Order of two Bloch levels at k = (1/2, 1/2, 0) in a body-centred orthorhombic lattice with space group Iba2

A particle in the infinite continuum has H = −∇² + V, with

V = −0.6 C₁ − 0.6 C₂ + 0.3 C₃
C₁ = cos x cos y
C₂ = sin 2x sin y cos z
C₃ = sin 2z

The coordinates are the phases bᵢ·r of the conventional cell's reciprocal basis, so ∇² = ∂x² + 1.5∂y² + 2∂z², with energies in units of ħ²b₁²/2m. Reciprocal vectors G = (h, j, l) have integer entries with h + j + l even, and |G|² = h² + 1.5j² + 2l².

At Bloch vector k = (1/2, 1/2, 0), sector A is even under (x, y, z) → (−x, −y, z). Sector B is odd under (−x, −y, z). Bound their lowest levels, E_A and E_B, and Δ = E_B − E_A.

Bounds are rounded outwards (lower ones down, upper ones up), and each term in a sum's upper bound is rounded up. Percentages, and bounds on Δ for this V, come from the printed numbers.

Term by term V ≥ −(0.6×1 + 0.6×1 + 0.3×1) = −1.5, and subdividing the cell proves V ≥ v = −0.957.

Sector A has symmetrized waves of kinetic energy 0.625, 2.625, 2.625, …, of which nine are needed.

function | kinetic energy t | mean square
f₁ = cos(x/2 + y/2) | 0.625 | 1/2
f₂ = cos(3x/2 − y/2) | 2.625 | 1/2
f₃ = cos(x/2 − 3y/2) | 3.625 | 1/2
f₄ = cos(3x/2 + y/2) cos z | 4.625 | 1/4
f₅ = cos(3x/2 + 3y/2) | 5.625 | 1/2
f₆ = cos(3x/2 − 3y/2) cos z | 7.625 | 1/4
f₇ = cos(5x/2 − y/2) cos z | 8.625 | 1/4
f₈ = cos(x/2 + y/2) sin 2z | 8.625 | 1/4
f₉ = cos(5x/2 + 3y/2) cos z | 11.625 | 1/4

C₁f₁ = (1/4) f₁ + (1/4) f₂ + (1/4) f₃ + (1/4) f₅
C₂f₁ = −(1/4) f₄ + (1/4) f₆ + (1/4) f₇ − (1/4) f₉
C₃f₁ = f₈
Vf₁ = −0.15 f₁ − 0.15 f₂ − 0.15 f₃ + 0.15 f₄ − 0.15 f₅ − 0.15 f₆ − 0.15 f₇ + 0.3 f₈ + 0.15 f₉

So f₁ has energy θ = 0.625 − 0.15 = 0.475, and squared couplings (after normalization) w₂ = 0.15² = 0.0225, w₃ = 0.15² = 0.0225, w₄ = 0.15²/2 = 0.01125, w₅ = 0.15² = 0.0225, w₆ = 0.15²/2 = 0.01125, w₇ = 0.15²/2 = 0.01125, w₈ = 0.3²/2 = 0.045 and w₉ = 0.15²/2 = 0.01125. Orthogonal to f₁, H ≥ t + v ≥ 2.625 − 0.957 = 1.668. By the Schur complement, any E below 1.668 with Σ w/(t + v − E) ≤ θ − E is a lower bound. At E = 0.427 the sum is 0.0225/1.241 + 0.0225/2.241 + 0.01125/3.241 + 0.0225/4.241 + 0.01125/6.241 + 0.05625/7.241 + 0.01125/10.241 ≤ 0.0182 + 0.0101 + 0.0035 + 0.0054 + 0.0019 + 0.0078 + 0.0011 = 0.0480, and θ − E = 0.048, so E_A ≥ 0.427. Temple's inequality, with variance Σw = 0.1575 and the second level at least 1.668, gives 0.475 − 0.1575/1.193 ≥ 0.342. V averages 0 in f₂, so f₁ + u f₂ has energy (0.475 − 0.3 u + 2.625 u²)/(1 + u²), and u = 0.069 gives E_A ≤ 0.465.

Sector B starts at t = 0.625, 2.625, 2.625, …, of which nine are needed.

function | t | mean square
g₁ = sin(x/2 + y/2) | 0.625 | 1/2
g₂ = sin(3x/2 − y/2) | 2.625 | 1/2
g₃ = sin(x/2 − 3y/2) | 3.625 | 1/2
g₄ = sin(3x/2 + y/2) cos z | 4.625 | 1/4
g₅ = sin(3x/2 + 3y/2) | 5.625 | 1/2
g₆ = sin(3x/2 − 3y/2) cos z | 7.625 | 1/4
g₇ = sin(5x/2 − y/2) cos z | 8.625 | 1/4
g₈ = sin(x/2 + y/2) sin 2z | 8.625 | 1/4
g₉ = sin(5x/2 + 3y/2) cos z | 11.625 | 1/4

C₁g₁ = −(1/4) g₁ + (1/4) g₂ − (1/4) g₃ + (1/4) g₅
C₂g₁ = (1/4) g₄ − (1/4) g₆ + (1/4) g₇ − (1/4) g₉
C₃g₁ = g₈
Vg₁ = 0.15 g₁ − 0.15 g₂ + 0.15 g₃ − 0.15 g₄ − 0.15 g₅ + 0.15 g₆ − 0.15 g₇ + 0.3 g₈ + 0.15 g₉

Here θ = 0.625 + 0.15 = 0.775, and w₂ = 0.15² = 0.0225, w₃ = 0.15² = 0.0225, w₄ = 0.15²/2 = 0.01125, w₅ = 0.15² = 0.0225, w₆ = 0.15²/2 = 0.01125, w₇ = 0.15²/2 = 0.01125, w₈ = 0.3²/2 = 0.045 and w₉ = 0.15²/2 = 0.01125. E must stay below 2.625 − 0.957 = 1.668. At E = 0.718 the sum is 0.0225/0.95 + 0.0225/1.95 + 0.01125/2.95 + 0.0225/3.95 + 0.01125/5.95 + 0.05625/6.95 + 0.01125/9.95 ≤ 0.0237 + 0.0116 + 0.0039 + 0.0057 + 0.0019 + 0.0081 + 0.0012 = 0.0561, and θ − E = 0.057, so E_B ≥ 0.718. Temple's inequality, with variance Σw = 0.1575, gives 0.775 − 0.1575/0.893 ≥ 0.598. V averages 0 in g₂, so g₁ + u g₂ has energy (0.775 − 0.3 u + 2.625 u²)/(1 + u²), and u = 0.081 gives E_B ≤ 0.763.

So far 0.253 ≤ Δ ≤ 0.336, which already puts A lower. Now let P project on a sector's n functions of least kinetic energy, listed above or not. Ritz's upper bound ignores the rest. Schur's lower bound keeps the couplings to them, but lowers V to −0.957 among them. Aronszajn's lowers W = V + 0.957 ≥ 0 to WP(PWP)⁻¹PW, and also bounds the second level, which Temple's inequality needs.

sector | n | Ritz (upper) | Schur | Aronszajn | Temple | (upper − best lower)/splitting | time
A | 1 | 0.475 | 0.427 | 0.429 | 0.342 | 15% | 4 ms
A | 4 | 0.465 | 0.433 | 0.435 | 0.388 | 10% | 5 ms
A | 10 | 0.450 | 0.439 | 0.439 | 0.406 | 3.7% | 4 ms
A | 28 | 0.440227 | 0.440193 | 0.440194 | 0.439955 | 0.011% | 8 ms
A | 63 | 0.4401995 | 0.4401956 | 0.4401957 | 0.4401497 | 0.0013% | 17 ms
B | 1 | 0.775 | 0.719 | 0.721 | 0.598 | 18% | 3 ms
B | 4 | 0.763 | 0.732 | 0.733 | 0.685 | 10% | 4 ms
B | 10 | 0.749 | 0.737 | 0.737 | 0.702 | 4.0% | 6 ms
B | 28 | 0.738645 | 0.738608 | 0.738608 | 0.738335 | 0.012% | 6 ms
B | 63 | 0.7386148 | 0.7386106 | 0.7386106 | 0.7385581 | 0.0014% | 14 ms

Hence 0.2984111 ≤ Δ ≤ 0.2984191, and A is lower. Among all the levels at this k (uncertified), E_A is band 1 and E_B is band 2.

First-order perturbation theory gives Δ = 0.3. Second order gives 0.475 − 0.0225/2 − 0.0225/3 − 0.01125/4 − 0.0225/5 − 0.01125/7 − 0.05625/8 − 0.01125/11 ≈ 0.43928 for A, which is provably too low, by about 0.31% of |Δ|. For B it gives 0.775 − 0.0225/2 − 0.0225/3 − 0.01125/4 − 0.0225/5 − 0.01125/7 − 0.05625/8 − 0.01125/11 ≈ 0.73928, which is provably too high, by about 0.22% of |Δ|.

With λV in place of V, second order predicts Δ ≈ 0.3 λ.

λ | predicted | certified Δ
−1 | −0.300 | [−0.299, −0.298]
0.25 | 0.0750 | [0.0749, 0.0750]
0.5 | 0.150 | [0.149, 0.150]
1 | 0.300 | [0.298, 0.299]
2 | 0.600 | [0.587, 0.588]
4 | 1.20 | [1.10, 1.11]